The vertical singlet–triplet gap of arsine, by partitioning

Arsine, AsH₃, has three equal bonds from As, spaced evenly about the z axis at the polar angle ∠HAsz, one of them in the yz plane. It has As–H = 1.53 Å and ∠HAsz = 56°. Ĥ is the Coulomb Hamiltonian of 8 electrons (28 more are frozen) in 7 orbitals: 7a₁² 5e⁴ 8a₁² of Hartree–Fock (RHF) in cc-pVDZ, and the 3 virtual combinations closest to the STO-3G space. Its rounded integrals define a finite-basis problem, not the continuum one. Energies are in mEh, with totals counted from E(RHF) = −2235.898 Eh. The Fock levels are 7a₁ −829 (68% on As), 5e −491 (57% on H), 8a₁ −381 (84% on As), 6e 324 (57% on As) and 9a₁ 477 (52% on H). Percentages are uncertified weights of orbitals on sets of like atoms and, below, of vectors in excitations i → a of the RHF determinant (only the largest are listed). The active orbitals are then relaxed to minimize the mean energy of the two states below (CASSCF), and keep their names.

Bound G = E(triplet) − E(singlet) between the lowest states of each spin in these orbitals (labels in Cs), from growing sets of perturbatively selected configurations. Bounds are rounded outwards. Widths are taken from the printed bounds; other table entries, intermediate steps and diagnostics use unrounded values.

As an exception, the bounds on G come from the printed bounds on the two energies. The Ritz bound U is rounded up.

Each set starts from the heaviest configuration in its spin's lowest state, as found by an untimed diagonalization. The kept configurations give a Ritz bound U, with residual r. Replacing Ĥ's block among the others by anything smaller gives a lower bound, as a small Schur complement. Two choices are a flat floor q, and a scaled diagonal U + κ(D − U), with D each configuration's mean energy. The best q and κ are found from that whole block, and proved by Cholesky factorizations. For small r, the scaled bound is usually about U − e₂/κ, where e₂ = Σr²/(D − U) is the second-order correction.

The singlet (260 ¹A′ states) starts from RHF's occupations. Its largest second-order terms are 13.7 (5e² → 6e²), 6.15 (8a₁² → 6e²) and 4.55 (5e 8a₁ → 6e 9a₁). With a residual norm of 226.31 and q = 256, the flat bound is 128.96 − √(127.04² + 226.31²) ≈ −130.6.
kept | ms | U | ‖r‖ | q | flat bound | e₂ | κ | scaled bound | state that limits κ
1 | 29 | 2.0 | 226 | 256 | −130.6 | 45.7 | 0.53 | −73.9 | 43% 8a₁ → 6e
4 | 30 | −11.6 | 198 | 256 | −117.1 | 31.3 | 0.54 | −65.3 | 45% 8a₁ → 6e
12 | 26 | −21.5 | 174 | 260 | −106.1 | 22.5 | 0.56 | −60.2 | 42% 8a₁ → 6e
28 | 25 | −41.0 | 77.5 | 268 | −61.3 | 3.81 | 0.62 | −47.3 | 59% 8a₁ → 6e
61 | 30 | −44.42 | 36.0 | 678 | −46.33 | 0.601 | 0.70 | −45.31 | 10% 5e² 8a₁ → 6e³
117 | 41 | −44.89 | 17.8 | 702 | −45.35 | 0.143 | 0.76 | −45.10 | 11% 5e³ 8a₁ → 6e⁴
With 61 kept, the scaled bound is 0.26 under the uncertified −45.051, and the flat one 1.3. Plain U − e₂ is no bound: with 1 kept it gives −43.7, above that −45.051.

The triplet (290 ³A′ states) starts from 8a₁ → 6e. Its largest second-order terms are 8.48 (5e² 8a₁ → 6e³), 3.88 (5e² 8a₁ → 6e 9a₁²) and 3.63 (5e² 8a₁ → 6e² 9a₁). With a residual norm of 212.47 and q = 269, the flat bound is 245.61 − √(23.39² + 212.47²) ≈ 31.8.
kept | ms | U | ‖r‖ | q | flat bound | e₂ | κ | scaled bound | state that limits κ
1 | 30 | 222.3 | 212 | 269 | 31.8 | 45.1 | 0.24 | 102.7 | 85% 5e → 6e
4 | 32 | 213.6 | 197 | 466 | 104.2 | 37.1 | 0.52 | 149.7 | 51% 8a₁ → 9a₁
14 | 32 | 207.5 | 185 | 468 | 110.4 | 31.1 | 0.53 | 153.7 | 50% 8a₁ → 9a₁
30 | 31 | 200.2 | 166 | 563 | 131.3 | 23.9 | 0.61 | 161.8 | 23% 5e² → 6e²
67 | 37 | 178.3 | 70.8 | 848 | 169.9 | 3.24 | 0.70 | 173.2 | 12% 7a₁ → 9a₁
131 | 57 | 175.5 | 38.1 | 887 | 173.2 | 0.746 | 0.76 | 174.4 | 13% 7a₁ → 9a₁
With 67 kept, the scaled bound is 1.5 under the uncertified 174.659, and the flat one 4.8. Plain U − e₂ is no bound: with 1 kept it gives 177.2, above that 174.659. Ignoring the signs outside the kept 67, as Gershgorin's discs do, would cut κ from 0.70 to 0.13.

Factorizations show that no other symmetry of either spin in this space falls below its bound. Row by row, with the better lower bound, G lies in [100.7, 296.2], [161.3, 278.9], [175.2, 267.7], [202.8, 247.5], [217.62, 223.61] and [219.29, 220.60]. The last is [5.967, 6.003] eV, with a width of 0.60% of the uncertified |G| = 219.7 mEh. In this space the singlet is lower, as row 1 is the first to show.

Varying As–H, with new orbitals and about 45% kept:
As–H | singlet | energy | triplet | energy | G
1.30 Å | ¹A′, 97% RHF's occupations | [37.795, 37.895] | ³A′, 96% 8a₁ → 6e | [285.24, 285.61] | [247.345, 247.815]
1.53 Å | ¹A′, 95% RHF's occupations | [−45.10, −44.89] | ³A′, 93% 8a₁ → 6e | [174.4, 175.5] | [219.29, 220.60]
1.80 Å | ¹A′, 91% RHF's occupations | [−7.51, −7.09] | ³A′, 60% 8a₁ → 6e | [168.7, 172.1] | [175.79, 179.61]
2.10 Å | ¹A′, 81% RHF's occupations | [73.68, 74.41] | ³A′, 54% 5e → 6e | [142.0, 186.3] | [67.59, 112.62]
2.40 Å | ¹A′, 66% RHF's occupations | [145.7, 147.1] | ³A′, 48% 5e → 6e | [193.0, 202.8] | [45.9, 57.1]

So G falls at each step from 1.30 Å to 2.40 Å.